Sum-rule bounds on the frontier π polarizability of imidazo[1,2-a]pyridine

Imidazo[1,2-a]pyridine, C₇H₆N₂, has the SMILES c1ccn2ccnc2c1, whose order numbers its heavy atoms. It is held planar, with these (y, z) in Å: C1 (−0.91, −1.91), C2 (0.52, −1.95), C3 (1.24, −0.79), N4 (0.58, 0.42), C5 (1.05, 1.72), C6 (−0.08, 2.51), N7 (−1.23, 1.77), C8 (−0.83, 0.50), C9 (−1.57, −0.70). Hydrogens lie on the outer bisectors, with C–H = 1.09 Å. Ĥ is the Coulomb Hamiltonian of 8 of its 10 valence π electrons (54 electrons in all are frozen) in 8 orbitals: π₂² π₃² π₄² π₅² of Hartree–Fock (RHF) in 6-31G, and the 4 virtual π combinations closest to the STO-3G space. Its rounded integrals define a finite-basis problem, not the continuum one. Energies are in Eh, with totals counted from E(RHF) = −377.285 Eh. The Fock levels are π₂ −0.471, π₃ −0.442 (26% on C9), π₄ −0.333 (26% on C6), π₅ −0.287 (27% on C5), π₆ 0.175 (25% each on C3 and C9), π₇ 0.220 (25% each on C2 and C8), π₈ 0.332 (38% on C6) and π₉ 0.418 (22% on C9). Percentages are uncertified weights of orbitals on atoms and, below, of vectors in excitations i → a of the RHF determinant (only the largest are listed).

ψ is the lowest of 1764 ¹A′ states (in Cs). An excited state n, at ω above it, has strength s = |⟨n|Z|ψ⟩|², where Z sums the electrons' coordinates. Bound α_zz = 2Σs/ω, and likewise α_yy, in atomic units, from the sums m_k = Σsωᵏ, which are expectation values in ψ, and a sharp floor under ω. Bounds are rounded outwards. Widths are taken from the printed bounds; other table entries, intermediate steps and diagnostics use unrounded values.

Z takes ψ into 1763 excited ¹A′ states, as 23% π₅ → π₇, 22% π₅ → π₆ and 18% π₄ → π₇. The lowest (26% π₅ → π₇) has ω ≥ Δ = 0.239. Both ψ and Δ come from an untimed diagonalization, and are then verified. The sums are m₀ = 8.74358, m₁ = 3.44030, m₂ = 1.42958 and m₃ = 0.651315. Putting every ω at Δ gives Unsöld's α_zz ≤ 2m₀/Δ = 17.487/0.239 ≈ 73.2. The mean is a₁ = m₁/m₀ = 0.39347, so by convexity α_zz ≥ 17.487/0.39347 ≈ 44.4. With the variance b₁² = m₂/m₀ − a₁² ≈ 0.00869, the worst case is a 2×2 matrix with elements a₁, b₁ and a* that has one level at Δ. That needs a* = 0.239 + 0.00869/(0.39347 − 0.239) ≈ 0.295, so α_zz ≤ 17.487/(0.39347 − 0.00869/0.2952) ≈ 48.1. From m₃ the true element is a₂ ≈ 0.7762, and 17.487/(0.39347 − 0.00869/0.7762) ≈ 45.74 is a lower bound again. In general the sums through m_2k fix k Lanczos steps, and α_zz = 2m₀/(a₁ − b₁²/(a₂ − b₂²/…)). As the derivatives of 1/ω alternate in sign, this is too low when cut off after a_k (Gauss), and too high when closed by the a* that puts a pole at Δ (Radau):
k | a_k | b_k | a* | α_zz ≥ | ≤ | width/middle
1 | 0.3935 | 0.09319 | 0.2952 | 44.4 | 48.1 | 8.0%
2 | 0.7762 | 0.3223 | 0.4549 | 45.74 | 46.31 | 1.2%
3 | 0.9091 | 0.4450 | 0.6749 | 45.97 | 46.12 | 0.33%
4 | 1.280 | 0.5582 | 0.7540 | 46.035 | 46.075 | 0.087%
5 | 1.449 | 0.6855 | 0.9152 | 46.050 | 46.064 | 0.030%

The 5 steps take 22 ms. At k = 2, Gauss puts the rounded strengths 8.302 at 0.372 and 0.441 at 0.798, and Radau 0.886 at 0.239, 7.702 at 0.399 and 0.155 at 0.986. The uncertified spectrum's main lines are 0.627 at 0.275 (48% π₅ → π₆), 3.67 at 0.359 (30% π₅ → π₇) and 1.95 at 0.397 (38% π₄ → π₇). Radau's pole at Δ gives 16% of its bound, but the real level only 0.56% of α_zz. The upper side has 44% of the unrounded slack. The oscillator strengths sum to 2m₁ = 6.88, against 8 active electrons.

Y takes ψ into 1763 excited ¹A′ states, as 22% π₄ → π₆, 15% π₅ → π₇ and 13% π₃ → π₈. The lowest (26% π₅ → π₇) has ω ≥ Δ = 0.239. Here m₀ = 5.734, so α_yy ≤ 11.47/0.239 ≈ 48.0, and then:
k | a_k | b_k | a* | α_yy ≥ | ≤ | width/middle
1 | 0.4470 | 0.1141 | 0.3016 | 25.6 | 28.4 | 10%
2 | 0.6708 | 0.2940 | 0.4731 | 26.81 | 27.28 | 1.7%
3 | 0.9320 | 0.4064 | 0.5988 | 27.01 | 27.12 | 0.41%
4 | 1.230 | 0.5416 | 0.7039 | 27.052 | 27.081 | 0.11%

By each table's last row, the difference α_zz − α_yy lies in [18.969, 19.012], and its sign is settled at k = 1. At a frequency ν < 0.239, 2/ω becomes 1/(ω − ν) + 1/(ω + ν). At k = 5, the ν² coefficient of α_zz lies in [344.2, 347.0], and α_zz(ν) in:
ν | k = 1 | k = 2 | k = 5
0.072 | [45.9, 50.8] | [47.49, 48.35] | [47.913, 47.945]
0.14 | [50.8, 61.3] | [53.1, 55.6] | [54.08, 54.28]
0.22 | [64.6, 165.4] | [69.8, 104.4] | [74.1, 81.9]